The third light-hole miniband of a GaAs/AlGaAs superlattice with six layers in 13 nm

At zero in-plane momentum, a light hole's envelope u(z) has H = −(d/dz) p (d/dz) + V, with p = (38.1/m) meV nm² for a relative mass m. These model layers repeat without end:

layer | material | d (nm) | V (meV) | m
1 | Al0.4Ga0.6As | 1.2 | 200 | 0.13
2 | GaAs | 2.5 | 0 | 0.09
3 | Al0.4Ga0.6As | 2 | 200 | 0.13
4 | GaAs | 3 | 0 | 0.09
5 | Al0.4Ga0.6As | 0.8 | 200 | 0.13
6 | GaAs | 3.5 | 0 | 0.09

Enclose miniband 3 for all Bloch vectors, in meV.

All bounds are rounded outwards (lower ones down, upper ones up). Widths, gaps and percentages come from the printed bounds.

A free (Neumann) cut lets u jump, so it can only lower the levels. A hard (Dirichlet) one forces u = 0, and can only raise them. Neither leaves any dependence on the Bloch vector. Cutting all six interfaces leaves boxes with levels V + p(jπ/d)², from j = 0 if free and j = 1 if hard. Here p ≈ 293.08, 423.33, 293.08, 423.33, 293.08, 423.33 and pπ²/d² ≈ 2009, 668.5, 723.1, 464.2, 4520, 341.1. Rounded outwards, the free levels start 0, 0, 0, 200 and the hard ones 342, 465, 669, 924.

Cutting through the middles of layers 1, 3 and 5 leaves three wells.

between layers | lowest free levels ≥ | lowest hard levels ≤
1 and 3 | 68.6, 375.8 | 214.4, 905.5
3 and 5 | 53.2, 324.9 | 190.0, 789.7
5 and 1 | 39.1, 287.6 | 178.8, 733.3

Sorted, these put miniband 3 in [68.6, 214.4] and miniband 4 above 287.6, which proves a gap between them.

Each level is certified by a count. A layer's solution with end values u and w gives ⟨H − E⟩ = a(u² + w²) − 2buw, where q = √(|E − V|/p), a = pq cot qd and b = pq/sin qd (hyperbolic if E < V). Adding these forms gives an exact Schur complement, a cyclic matrix in which neighbouring interfaces couple by −b (the last by +b if u is antiperiodic). So the levels below E number Σ ⌊qd/π⌋, over layers with E > V, plus that matrix's negative pivots (Wittrick–Williams).

By Floquet theory the bottom of miniband 3 is the third periodic level. At E = 142.9, with p and q unrounded in the later columns:

layer | E − V | q | qd | a | b
1 | −57.1 | 0.4414 | 0.530 | 266.65 | 233.17
2 | 142.9 | 0.5810 | 1.452 | 29.23 | 247.69
3 | −57.1 | 0.4414 | 0.883 | 182.76 | 129.10
4 | 142.9 | 0.5810 | 1.743 | −42.78 | 249.65
5 | −57.1 | 0.4414 | 0.353 | 381.45 | 358.84
6 | 142.9 | 0.5810 | 2.033 | −122.69 | 274.86

From the interface before layer 1, the diagonal is 143.96, 295.88, 211.99, 139.98, 338.67, 258.76 and the corner entry −274.86. These rounded entries have pivots 144, −81.8, 962, 123, −169, 1.6, of the same signs as the exact ones, so the count is 0 + 2 = 2 and the bottom is above 142.9.

The top of miniband 3 is the third antiperiodic level. At E = 194.3:

layer | E − V | q | qd | a | b
1 | −5.7 | 0.1395 | 0.167 | 246.51 | 243.09
2 | 194.3 | 0.6775 | 1.694 | −35.43 | 288.98
3 | −5.7 | 0.1395 | 0.279 | 150.32 | 144.66
4 | 194.3 | 0.6775 | 2.032 | −142.68 | 320.33
5 | −5.7 | 0.1395 | 0.112 | 367.86 | 365.59
6 | 194.3 | 0.6775 | 2.371 | −295.52 | 411.81

From the interface before layer 1, the diagonal is −49.01, 211.08, 114.89, 7.64, 225.18, 72.34 and the corner entry 411.81. These rounded entries have pivots −49.0, 1417, 55.9, −366, 505, −4.6, of the same signs as the exact ones, so the count is 0 + 3 = 3 and the top is below 194.3.

Bisecting on the same count gives the levels for each choice of cut:

cut at | bottom ≥ | top ≤ | excess over the last row's width | time
every interface | 0 | 669 | 1205% | –
every barrier | 68.6 | 214.4 | 184% | 0.2 s
middle of layer 1 only | 130.8 | 196.2 | 28% | 41 ms on average
middle of layer 2 only | 133 | 327 | 279% | –
middle of layer 3 only | 142.85 | 194.73 | 1.2% | –
middle of layer 4 only | 129 | 327 | 286% | –
middle of layer 5 only | 134.4 | 194.3 | 17% | –
middle of layer 6 only | 142 | 327 | 261% | –
no cut | 142.98 | 194.23 | – | 34 ms

With no cut, the bottom is also at most 142.99 and the top at least 194.22, so the width lies in [51.23, 51.25]. Miniband 2 ends in [129.20, 129.21], so the gap below lies in [13.77, 13.79]. Miniband 4 starts in [326.13, 326.14], so the gap above lies in [131.90, 131.92].